Moment hierarchy for the spin-5/2 Heisenberg model on a bond-depleted square lattice, J = (1, 0.2, −1)

Spins 5/2 sit on an infinite square lattice with 1/9 of its bonds removed. Its 2D cell has nine sites (A1 to A4, B, C1 to C4), and A3(1,0) is A3 shifted by (1,0) cells. Each cell's 16 bonds form three symmetry classes:
class 1, J₁ = 1: A1–A2, A1–A3(1,0), A2–A4(1,0), A3–A4 (making squares)
class 2, J₂ = 0.2: A1–C1, A1–C2, A2–C2(0,1), A2–C3, A3–C1, A3–C4, A4–C3, A4–C4(0,1) (making octagons)
class 3, J₃ = −1: B–C1, B–C2, B–C3(0,−1), B–C4 (making four-arm stars)
H = Σ J Sᵢ·Sⱼ counts each bond once, with ħ = 1. Bound the ground-state energy per site, e.

Bounds and proved ranges are rounded outwards (lower ends down, upper ends up). Gaps and percentages come from the printed numbers.

Let c₁, c₂, c₃ be the means of ⟨S·S⟩ over each class. Then e = (4/9)c₁ + (8/45)c₂ − (4/9)c₃. Squares give a first bound. Their four-spin terms cancel by S×S = iS, and an unbonded pair is given its extreme S·S.
Let S be A1's spin, and L₁ the sum over A2, A3(1,0) and L₂ the sum over C1, C2. For U = −7.8 S − 2.5 L₁ − L₂ + iS×(L₁ + 0.4 L₂) and V = 19.4 + S·(L₁ + 0.4 L₂),
  0 ≤ U†·U + V² = 908.71 + 87.4 S·L₁ + 36.4 S·L₂ + 15L₁² + 12L₁·L₂ + 2.4 L₂².
On average S·L₁ = 2c₁, S·L₂ = 2c₂, L₁² ≤ 30, L₁·L₂ ≤ 25 and L₂² ≤ 30, so 174.8 c₁ + 72.8 c₂ ≥ −1730.71.
Multiplying by 0.002442 gives e ≥ −4.2264 + R, with the remainder R = 0.01759 c₁ + 0.0000002 c₂ − 0.44445 c₃ (rounded away from zero). Since c₁ ≥ −35/4, c₂ ≥ −35/4 and c₃ ≤ 25/4, R ≥ −2.93173. So e ≥ −7.1582.

Any state bounds e from above. These repeat a unit along the given cell vectors, perhaps with commuting or disjoint gates on top, so that interval arithmetic can evaluate them on the infinite lattice.
optimized unit | repeated by | e ≤
18 unentangled spins | (1,1) (1,−1) | −6.6666
18 spins with 32 commuting gates exp(−iθSᶻSᶻ), one a bond, in local axes | (1,1) (1,−1) | −6.9316
two 5-site and two 4-site clusters | (1,1) (1,−1) | −6.9790
two 5-site and two 4-site clusters joined by eight 2-site gates | (1,1) (1,−1) | −6.9948

The matrix ⟨P†Q⟩ over any list of operators is positive semidefinite in every state. A ground state averaged over symmetries keeps its energy, so entries can be equated under translations and 8 point operations, and many vanish or coincide by spin symmetries and time reversal. Optimizing over the remaining entries, or moments, is a semidefinite program, whose dual certificate is verified in interval arithmetic. Lists are centred on A1, B and C1, with 1 included, and reach is the sum of an operator's sites' distances from the centre, in bonds. For example, with A1, A2, C1 as sites 0 to 2, the matrix's real part, summed over components, includes
P \ Q | S₀ | S₁ | S₂ | iS₀×S₁ | iS₀×S₂
S₀ | 35/4 | c₁ | c₂ | −c₁ | −c₂
S₁ | c₁ | 35/4 | ⟨S₁·S₂⟩ | c₁ | 0
S₂ | c₂ | ⟨S₁·S₂⟩ | 35/4 | 0 | c₂
iS₀×S₁ | −c₁ | c₁ | 0 | 1225/16 − c₁ − ⟨(S₀·S₁)²⟩ | (35/4)⟨S₁·S₂⟩ − Re⟨(S₀·S₁)(S₀·S₂)⟩
iS₀×S₂ | −c₂ | 0 | c₂ | (35/4)⟨S₁·S₂⟩ − Re⟨(S₀·S₁)(S₀·S₂)⟩ | 1225/16 − c₂ − ⟨(S₀·S₂)²⟩

rung | operators added (how many at each centre) | moments | e ≥ | relative gap to −6.9948 | uncertified c₁, c₂, c₃ | seconds
1 | Sᵢ to reach 1 (5+5+4) | 10 | −9.3334 | 33% | −8.75, −8.75, 8.75 | <0.1
2 | Sᵢ to reach 4 (41+33+37) | 104 | −9.3334 | 33% | −8.75, −8.75, 8.75 | <0.1
3 | Sᵢ·Sⱼ on bonds to reach 5 (32+20+28) | 225 | −9.3334 | 33% | −8.75, −8.75, 8.75 | <0.1
4 | Sᵢ×Sⱼ on bonds to reach 5 (32+20+28) | 443 | −7.0582 | 0.91% | −7.17, −6.19, 6.24 | 0.2
5 | rank-2 SᵢSⱼ on bonds to reach 5 (32+20+28) | 443 | −7.0579 | 0.90% | −7.17, −6.19, 6.24 | 0.3
6 | products of spins two steps apart to reach 2 (42+30+30) | 1018 | −7.0373 | 0.61% | −7.16, −6.10, 6.24 | 0.8
7 | three-spin products to reach 2 (24+24+12) | 1364 | −7.0346 | 0.57% | −7.15, −6.10, 6.24 | 1
8 | Sᵢ to reach 6 (85+77+81); Sᵢ×Sⱼ on bonds to reach 7 (58+44+49); products of spins two steps apart to reach 4 (126+90+102); three-spin products to reach 3 (64+56+48) | 4400 | −7.0280 | 0.47% | −7.15, −6.08, 6.24 | 32
Rank 2 is the symmetric traceless part of the tensor product, and pairs two steps apart get all three products. Three-spin products live on connected triples, as Sᵢ(Sⱼ·Sₖ) and Sᵢ·(Sⱼ×Sₖ). The levels of a bond require −c₃ ≥ −6.25, but rungs 1, 2 and 3 have −8.75, −8.75 and −8.75. Rung 4 has −6.24.

Starting from rung 7's −7.0346, each group of operators is either dropped or extended by one shell, and the extensions' gains were used to choose rung 8:
operators | e ≥ if dropped | next reach (how many) | moments | e ≥ if extended
Sᵢ | −7.0604 | 5 (61+53+57) | 1734 | −7.0326
Sᵢ·Sⱼ on bonds | −7.0384 | 7 (58+44+49) | 1592 | −7.0346
Sᵢ×Sⱼ on bonds | −7.0624 | 7 (58+44+49) | 1818 | −7.0327
rank-2 SᵢSⱼ on bonds | −7.0346 | 7 (58+44+49) | 2046 | −7.0346
products of spins two steps apart | −7.0404 | 4 (126+90+102) | 2350 | −7.0329
three-spin products | −7.0373 | 3 (64+56+48) | 1971 | −7.0326
Dropping Sᵢ×Sⱼ on bonds costs most, 0.0278 or 70% of that rung's gap.

Rung 8 raises the −7.1582 worked out above to −7.0280, with a separate certificate that isn't printed. So −7.0280 ≤ e ≤ −6.9948, which is 0.3282 to 0.3614 below the unentangled state's −6.6666. Quantum Monte Carlo on 900 sites at temperature 1/20 gives an uncertified −7.0202 ± 0.0013. Minimizing and maximizing a mean under rung 7 and e ≤ −6.9948 bounds it too.
symmetry-averaged mean | rung 8, uncertified | best trial state | proved range
c₁ | −7.146 | −7.157 | −7.307 to −6.901
c₂ | −6.079 | −5.857 | −6.537 to −5.467
c₃ | 6.235 | 6.239 | ≥ 6.131
S·S on A1–B (2 steps) | −5.835 | not run | −6.366 to −5.119
S·S on A1–C3 (2 steps) | 5.806 | not run | 5.282 to 6.126
S·S on A1–A4 (3 steps) | −5.126 | not run | −6.122 to −3.564
S·S on A1–C4 (3 steps) | −5.697 | not run | not run
S·S on A1–A4(0,−1) (4 steps) | 5.164 | not run | not run

At other values of the spin S, rung 7 and a state with commuting gates, its repeating unit and angles chosen afresh for each row, give these bounds, beside the rung's uncertified means, all divided by S²:
S | e/S² ≥ | e/S² ≤ | relative gap | c₁ | c₂ | c₃ | S·S on A1–B
1/2 | −1.4074 | −1.3132 | 7.2% | −1.86 | −0.77 | 0.99 | −0.64
1 | −1.2236 | −1.1787 | 3.8% | −1.39 | −0.92 | 1.00 | −0.84
3/2 | −1.1678 | −1.1391 | 2.5% | −1.25 | −0.95 | 1.00 | −0.89
2 | −1.1411 | −1.1201 | 1.9% | −1.18 | −0.97 | 1.00 | −0.92
3 | −1.1154 | −1.1017 | 1.2% | −1.12 | −0.98 | 1.00 | −0.95